A parabolic quantum dot with Rashba coupling in a magnetic field

An electron in the continuum plane has H = ½π² + 4.5r² + ½(σ_xπ_y − σ_yπ_x) + ½σ_z, with π = p + 1.25(−y, x) for a field B = 2.5, Pauli matrices σ and ħ = m = e = 1. Enclose E, the lowest level with J = L_z + σ_z/2 = −5/2.

Bounds, including intermediate ones, are rounded outwards (lower ones down, upper ones up). Relative gaps and percentages come from the printed numbers.

The Fock–Darwin frequencies are Ω = √(9 + 1.5625) = 3.25 and Ω ± B/2 = 4.5 and 2. With n₊ and n₋ circular quanta, L_z = n₊ − n₋ and the energy is 3.25 + 4.5n₊ + 2n₋ + ½σ_z. The coupling raises n₊ while turning ↑ to ↓, with the squared element (0.5·4.5)²(n₊ + 1)/3.25 = (81/52)(n₊ + 1), and raises n₋ while turning ↓ to ↑, with (4/13)(n₋ + 1). The sector is a chain with energies aᵢ and bonds bᵢ from i to i + 1:
i | n₊, n₋, spin | aᵢ | bᵢ²
0 | 0, 2, ↓ | 6.75 | 12/13
1 | 0, 3, ↑ | 9.75 | 81/52
2 | 1, 3, ↓ | 13.25 | 16/13
3 | 1, 4, ↑ | 16.25 | 81/26
4 | 2, 4, ↓ | 19.75 | 20/13
5 | 2, 5, ↑ | 22.75 | 243/52
6 | 3, 5, ↓ | 26.25 | 24/13

Read as a gauge field, the coupling costs 0.25, and the diamagnetic inequality gives H ≥ 3 − 0.25 − 0.5 = 2.25. Completing a square on each mode instead leaves 3.25 + 0.5 − 9/26 for ↑ and 3.25 − 0.5 − 2/13 for ↓, so H ≥ 135/52.

Cutting the chain gives upper bounds. For lower bounds, Cauchy–Schwarz trades each bond b of the tail for shifts −w and −b²/w of its two sites. If the tail then stays above ε, there are at most as many levels below ε as negative pivots dᵢ = aᵢ − ε − bᵢ²/dᵢ₊₁.

Keep 3 sites, with w alternating between 0.13 and 0.24 from b₂ on. Site 3 becomes 16.25 − 0.24 − (16/13)/0.13 ≥ 6.54254, and site 4 becomes 19.75 − 0.13 − (81/26)/0.24 ≥ 6.63923. Every two sites these rise by 4.1 and 0.0096. At ε = 6.44907:
  d₂ = 6.80093 − 0.13 ≈ 6.67093
  d₁ = 3.30093 − (81/52)/6.67093 ≈ 3.0674255
  d₀ = 0.30093 − (12/13)/3.0674255 ≈ 0.0000011
With no negative pivots, E ≥ 6.44907. The plain cut at ε = 6.44947 has
  d₂ = 6.80053
  d₁ = 3.30053 − (81/52)/6.80053 ≈ 3.0714755
  d₀ = 0.30053 − (12/13)/3.0714755 ≈ −0.0000021
With one negative pivot, E ≤ 6.44947.

Keep 5 sites, with w alternating between 0.096 and 0.24 from b₄ on. Site 5 becomes 22.75 − 0.24 − (20/13)/0.096 ≥ 6.484358974, and site 6 becomes 26.25 − 0.096 − (243/52)/0.24 ≥ 6.682846153. Every two sites these rise by 3.3 and 0.0096. At ε = 6.449075146:
  d₄ = 13.300924854 − 0.096 ≈ 13.204925
  d₃ = 9.800924854 − (81/26)/13.204925 ≈ 9.5649989
  d₂ = 6.800924854 − (16/13)/9.5649989 ≈ 6.672250586
  d₁ = 3.300924854 − (81/52)/6.672250586 ≈ 3.0674665497
  d₀ = 0.300924854 − (12/13)/3.0674665497 ≈ 0.00000000018
With no negative pivots, E ≥ 6.449075146. The plain cut at ε = 6.449075218 has
  d₄ = 13.300924782
  d₃ = 9.800924782 − (81/26)/13.300925 ≈ 9.5667016
  d₂ = 6.800924782 − (16/13)/9.5667016 ≈ 6.672273416
  d₁ = 3.300924782 − (81/52)/6.672273416 ≈ 3.0674672765
  d₀ = 0.300924782 − (12/13)/3.0674672765 ≈ −0.00000000052
With one negative pivot, E ≤ 6.449075218.

In exact arithmetic, with gaps relative to the oscillator energy 3.25:
sites | first w | lower | upper | relative gap | seconds
1 | 0.31 | 6.43 | 6.76 | 0.10 | 0.03
2 | 0.24 | 6.448 | 6.469 | 0.0065 | 0.04
3 | 0.13 | 6.44907 | 6.44947 | 1.2e-4 | 0.04
4 | 0.24 | 6.4490749 | 6.4490848 | 3.0e-6 | 0.05
5 | 0.096 | 6.449075146 | 6.449075218 | 2.2e-8 | 0.04

The eigenstate's weights on sites 0 to 4 are about 0.9078, 0.0890, 0.0031, 4.2e-5 and 7.5e-7 (uncertified). They give ⟨σ_z⟩ ≈ −0.822. Second-order perturbation theory from site 0 gives 6.75 − (12/13)/3 ≈ 6.44231, which is below the best lower bound by 0.21% of 3.25.

The lowest level at six values of J:
J | without the coupling | lower | upper
3/2 | 8.25 | 7.50772 | 7.50773
1/2 | 3.75 | 3.34616 | 3.34617
−1/2 | 2.75 | 2.64275 | 2.64276
−3/2 | 4.75 | 4.54289 | 4.54290
−5/2 | 6.75 | 6.44907 | 6.44908
−7/2 | 8.75 | 8.36030 | 8.36031
Of these, J = −1/2 is the lowest. Any other J has n₊ ≥ 2 or n₋ ≥ 4, so its quanta carry at least 8. Completing squares with a share 0.2 of that energy absorbs the coupling, and leaves at least 3.25 + 0.8·8 + min(0.5 − (9/26)/0.2, −0.5 − (2/13)/0.2) ≥ 8.380, so J = −1/2 is the ground state.